Ground-state conditions on ⟨X⟩ for the transverse-field Ising model on the star lattice with centred triangles, J = (0.2, −0.5, 1), h = 1

Spins 1/2 with Pauli matrices X, Y, Z sit on the infinite star lattice with centred triangles. Its 2D cell has eight sites (A1 to A6, B1, B2), and A6(0,−1) is A6 shifted by (0,−1) cells. Each cell's 15 bonds form three symmetry classes:
class 1, J₁ = 0.2: A1–A2, A1–A3, A2–A3, A4–A5, A4–A6, A5–A6 (making triangles)
class 2, J₂ = −0.5: A1–A6(0,−1), A2–A4, A3–A5(−1,0) (making dimers)
class 3, J₃ = 1: A1–B1, A2–B1, A3–B1, A4–B2, A5–B2, A6–B2 (spokes, making three-arm stars)
H = Σ J ZᵢZⱼ − h Σ Xᵢ counts each bond once, with h = 1. Bound x(B), the mean of ⟨X⟩ over the B sites, from both sides, for every periodic state that has the least energy per site, e.

Bounds and ranges are rounded outwards (lower ends down, upper ends up). Widths and percentages come from the printed numbers.

Let z₁, z₂, z₃ be the means of ⟨ZZ⟩ over each class and x(A), x(B) those of ⟨X⟩ over each letter's sites. Then e = 0.15 z₁ − 0.1875 z₂ + 0.75 z₃ − 0.75 x(A) − 0.25 x(B). A ground state is stationary, ⟨[H, O]⟩ = 0 for any local O. It is also stable, ⟨P†[H, P]⟩ ≥ 0, as no local operator P can lower its energy (Bratteli–Kishimoto–Robinson). Both conditions are linear in the state, so they survive averaging over symmetries.

Call B1 site 0 and its neighbours A1, A2, A3 sites 1 to 3. Then
  [H, Z₀]/2i = Y₀
  [H, Y₀]/2i = −Z₀ − X₀Z₁ − X₀Z₂ − X₀Z₃
For P = aZ₀ + ibY₀, stability reads a²(x(B)) + 2ab(1) + b²(x(B) − 3z₃) ≥ 0 for all real a and b. So x(B) > 0 and, since |⟨ZZ⟩| ≤ 1, the determinant gives x(B)² + 3x(B) ≥ 1. That alone proves x(B) ≥ 0.302.
Stationarity of Y₀Z₁, with equivalent strings merged, is
  −x(B) + ⟨Y₀Y₁⟩ − z₃ − 2⟨X₀Z₁Z₂⟩ = 0.

Any state bounds e from above. These repeat a unit along the given cell vectors, perhaps with commuting or disjoint gates on top, so that interval arithmetic can evaluate them on the infinite lattice.
optimized unit | repeated by | e ≤
eight unentangled spins | (1,0) (0,1) | −1.1354
eight spins with 15 commuting gates exp(−iθSᶻSᶻ), one a bond, in local axes | (1,0) (0,1) | −1.1661
one 16-site cluster | (1,0) (1,−2) | −1.1716
one 16-site cluster joined by three 4-site gates | (1,0) (1,−2) | −1.1830

The matrix ⟨P†Q⟩ over any list of operators is positive semidefinite in every state. A ground state averaged over symmetries keeps its energy, so entries can be equated under translations and 12 point operations, and many vanish or coincide by spin symmetries and time reversal. Optimizing over the remaining entries, or moments, is a semidefinite program, whose dual certificate is verified in interval arithmetic. Lists are centred on A1 and B1, with 1 included, and reach is the sum of an operator's sites' distances from the centre, in bonds. This positivity uses X, Y, Z to reach 3 (54+48); H's own bond strings to reach 5 (23+18); other Pauli strings on bonds to reach 3 (96+72); products of spins two steps apart to reach 2 (72+27). Stability uses X, Y, Z to reach 3 (54+48); bond strings to reach 1 (36+27). The equations come from those short products O of two listed operators whose commutator needs no new moment. Each row minimizes and maximizes x(B), and also e where no trial energy is assumed.
row | constraints | moments | equations | x(B) | width, of the possible 2 | e | seconds for x(B)
1 | positivity, and e at most the unentangled state's | 1207 | 0 | 0.223 to 0.945 | 36% | ≥ −1.1871 | 2
2 | positivity, and e at most the best trial state's | 1207 | 0 | 0.578 to 0.788 | 11% | ≥ −1.1871 | 2
3 | positivity and stationarity, with no trial state | 1207 | 82 | −0.894 to 0.893 | 89% | −1.1867 to 1.3360 | 2
4 | row 3, and stability for P on one site | 1207 | 82 | 0.428 to 0.790 | 18% | −1.1867 to −1.0381 | 3
5 | row 3, and stability for sums of one-site operators | 1279 | 104 | 0.481 to 0.757 | 14% | −1.1867 to −1.1100 | 4
6 | row 5, with bond strings in those sums | 1495 | 167 | 0.652 to 0.739 | 4.4% | −1.1866 to −1.1781 | 7
7 | row 6 without stationarity | 1495 | 0 | 0.600 to 0.754 | 7.7% | −1.1871 to −1.1721 | 6
8 | row 6, and e at most the best trial state's | 1495 | 167 | 0.655 to 0.739 | 4.2% | ≥ −1.1866 | 6
9 | row 8 with longer lists | 3541 | 303 | 0.686 to 0.732 | 2.3% | ≥ −1.1856 | 77

Row 9 takes X, Y, Z to reach 4 (84+66); H's own bond strings to reach 6 (29+27); other Pauli strings on bonds to reach 4 (120+72); three-spin products to reach 2 (162+81) for positivity and bond strings to reach 2 (63+54) for stability. The trial energy alone (row 2) leaves a window of 0.21, stability and stationarity alone (row 6) leave 0.087, and together (row 8) they leave 0.084. With no wavefunction at all, the conditions prove e ≤ −1.1781, which beats the unentangled state but not the best one.

The rows' certificates aren't printed. Row 9 gives the best lower bound on e, and a trial state the best upper one. So −1.1856 ≤ e ≤ −1.1830, which is 0.0476 to 0.0502 below the unentangled state's −1.1354. Diagonalizing 16 sites with periods (1,0) (1,−2) gives an uncertified −1.1871, which the lower bound rules out for the infinite lattice.
The result is 0.686 ≤ x(B) ≤ 0.732, from row 9. The unentangled state has 0.431, which is ruled out, and the best trial state has 0.736, which is ruled out. Row 8 also bounds other symmetry-averaged means:
mean | proved range
z₁ | 0.176 to 0.273
z₂ | 0.278 to 0.368
z₃ | −0.495 to −0.423
ZZ on A1–B2(0,−1) (2 steps apart) | −0.332 to −0.154
ZZ on A1–A4 (2 steps apart) | 0.060 to 0.224
ZZ on A1–B2 (3 steps apart) | −0.279 to −0.007

At other fields, row 6 needs no trial state to give:
h | x(B) | e | width of e's range, relative to its lower end
0.25 | 0.087 to 0.206 | −0.8115 to −0.5762 | 29%
0.5 | 0.202 to 0.454 | −0.8836 to −0.7646 | 13%
0.75 | 0.386 to 0.618 | −1.0074 to −0.9648 | 4.2%
1.25 | 0.809 to 0.819 | −1.4009 to −1.3997 | 0.086%
1.5 | 0.866 to 0.869 | −1.6277 to −1.6274 | 0.018%
2 | 0.921 to 0.922 | −2.0983 to −2.0981 | 0.0095%